Bounds on the charge dispersion of a superconducting island with Josephson energy −6 cos φ + 3 cos 3φ + 6 cos 4φ

A superconducting island has H = 4(n − g)² + V in units of its charging energy e²/2C, with V = −6 cos φ + 3 cos 3φ + 6 cos 4φ. The phase φ has period 2π, and n = −i d/dφ counts Cooper pairs, with no cut-off. The offset charge is g. Bound the charge dispersion, Δ, which is the ground energy at g = ½ minus that at g = 0.

Bounds, including derived ones, are rounded outwards (lower ones down, upper ones up). The relative width of Δ's interval comes from the printed numbers.

Gauging g away makes ψ periodic at g = 0 and antiperiodic at g = ½. Let E₀ be the lowest periodic level, and E₊ and E₋ the lowest even and odd antiperiodic ones, so that Δ = min(E₊, E₋) − E₀. In z = cos φ, V = 48z⁴ + 12z³ − 48z² − 15z + 6. Each of these states has the sign of a known function G, so μₜ = ∫zᵗ Gψ dφ are moments of a positive measure (Handy and Bessis). Write (H − E)Gh = GR, with primes for d/dz. Then ∫GRψ = 0 for h = zᵗ is their recursion, and their Hankel minors are nonnegative.
For E₀, with G = 1 and μ₀ = 1:
  R = (4z² − 4)h″ + 4zh′ + (48z⁴ + 12z³ − 48z² − 15z + 6 − E)h
  48μₜ₊₄ + 12μₜ₊₃ − 48μₜ₊₂ − 15μₜ₊₁ + [2(2t² + 3) − E]μₜ − 4t(t − 1)μₜ₋₂ = 0
  μ₄ = (−6 + E + 15μ₁ + 48μ₂ − 12μ₃)/48
  μ₅ = (6 − E − 55μ₁ + 4Eμ₁ + 12μ₂ + 204μ₃)/192
  μ₆ = (26 + 17E + 295μ₁ − 4Eμ₁ + 404μ₂ + 16Eμ₂ − 156μ₃)/768
  μ₂μ₄ − μ₃² = (−6μ₂ + Eμ₂ + 15μ₁μ₂ + 48μ₂² − 12μ₂μ₃ − 48μ₃²)/48 ≥ 0
For E₊, with G = cos(φ/2) and μ₀ = 1:
  R = (4z² − 4)h″ + (8z − 4)h′ + (48z⁴ + 12z³ − 48z² − 15z + 7 − E)h
  48μₜ₊₄ + 12μₜ₊₃ − 48μₜ₊₂ − 15μₜ₊₁ + [(4t² + 4t + 7) − E]μₜ − 4tμₜ₋₁ − 4t(t − 1)μₜ₋₂ = 0
  μ₄ = (−7 + E + 15μ₁ + 48μ₂ − 12μ₃)/48
  μ₅ = (23 − E − 75μ₁ + 4Eμ₁ + 12μ₂ + 204μ₃)/192
  μ₆ = (−7 + 17E + 443μ₁ − 4Eμ₁ + 260μ₂ + 16Eμ₂ − 156μ₃)/768
  μ₂μ₄ − μ₃² = (−7μ₂ + Eμ₂ + 15μ₁μ₂ + 48μ₂² − 12μ₂μ₃ − 48μ₃²)/48 ≥ 0
For E₋, with G = sin(φ/2) and μ₀ = 1:
  R = (4z² − 4)h″ + (8z + 4)h′ + (48z⁴ + 12z³ − 48z² − 15z + 7 − E)h
  48μₜ₊₄ + 12μₜ₊₃ − 48μₜ₊₂ − 15μₜ₊₁ + [(4t² + 4t + 7) − E]μₜ + 4tμₜ₋₁ − 4t(t − 1)μₜ₋₂ = 0
  μ₄ = (−7 + E + 15μ₁ + 48μ₂ − 12μ₃)/48
  μ₅ = (−9 − E − 75μ₁ + 4Eμ₁ + 12μ₂ + 204μ₃)/192
  μ₆ = (25 + 17E + 187μ₁ − 4Eμ₁ + 260μ₂ + 16Eμ₂ − 156μ₃)/768
  μ₂μ₄ − μ₃² = (−7μ₂ + Eμ₂ + 15μ₁μ₂ + 48μ₂² − 12μ₂μ₃ − 48μ₃²)/48 ≥ 0

An h with R > 0 contradicts this, and so excludes E. For G = 1 and E = −2.5,
  h = −z⁶ + 300z⁵ + 500z⁴ − 40z³ − 540z² − 700z − 440
  h′ = −6z⁵ + 1500z⁴ + 2000z³ − 120z² − 1080z − 700
  h″ = −30z⁴ + 6000z³ + 6000z² − 240z − 1080
  R = −48z¹⁰ + 14388z⁹ + 27648z⁸ − 10305z⁷ − 55052.5z⁶ − 13110z⁵ + 33370z⁴ + 10640z³ − 5610z² − 1190z + 580
R is positive for −1 < z < 1, with minimum 120 at z ≈ 0.917. Here h < 0, so the local energy E + R/h is below E, and E₀ < −2.5.
For G = cos(φ/2) and E = −4.4,
  h = −z⁴ − z³ + 1.4z² + 0.9z + 1.37
  h′ = −4z³ − 3z² + 2.8z + 0.9
  h″ = −12z² − 6z + 2.8
  R = −48z⁸ − 60z⁷ + 103.2z⁶ + 123z⁵ − 67.04z⁴ − 91.16z³ + 30.3z² + 9.71z + 0.818
R is positive for −1 < z < 1, with minimum 0.17 at z ≈ 0.723. As h > 0 too, the local energy E + R/h exceeds E, and E₊ > −4.4 (Barta).
The table has the best bounds found as more moments are used, each with an exactly checked h. Diagonalization guides the search for E.

moments up to | E₀ | E₊ | E₋ | Δ | seconds
z⁴ | [−12.5, 9.1] | [−11.5, 10.1] | [−11.5, 10.1] | ≤ 22.6 | 0.1
z⁶ | [−10.9, 5.3] | [−10.6, 5.1] | [−3.6, 8.7] | ≤ 16 | 0.1
z⁸ | [−4.6, −0.09] | [−4.1, −2.5] | [−1.3, 4.4] | ≤ 2.1 | 0.1
z¹⁰ | [−4.0, −2.7] | [−3.70, −2.86] | [0.92, 1.38] | ≤ 1.14 | 0.1
z¹² | [−3.398, −3.308] | [−3.320, −3.294] | [1.07, 1.25] | ≤ 0.104 | 0.2
z¹⁶ | [−3.35424, −3.35342] | [−3.30790, −3.30771] | [1.1712, 1.1728] | [0.04552, 0.04653] | 0.3
z²⁰ | [−3.3538322, −3.3538286] | [−3.30780008, −3.30779940] | [1.1719413, 1.1719479] | [0.04602852, 0.04603280] | 0.4

The last interval for Δ has a width of 9.3×10⁻⁵ times its midpoint. At g = ½ the ground state is even about φ = 0 in this gauge, and the first excitation energy lies in [4.47974070, 4.47974798].

The same method gives Δ as the capacitance is scaled, with V and the unit of energy kept.

factor | Δ
0.5 | [0.39493, 0.39518]
1 | [0.04602852, 0.04603280]
2 | [0.00213609, 0.00213623]
3 | [0.0001912122, 0.0001912160]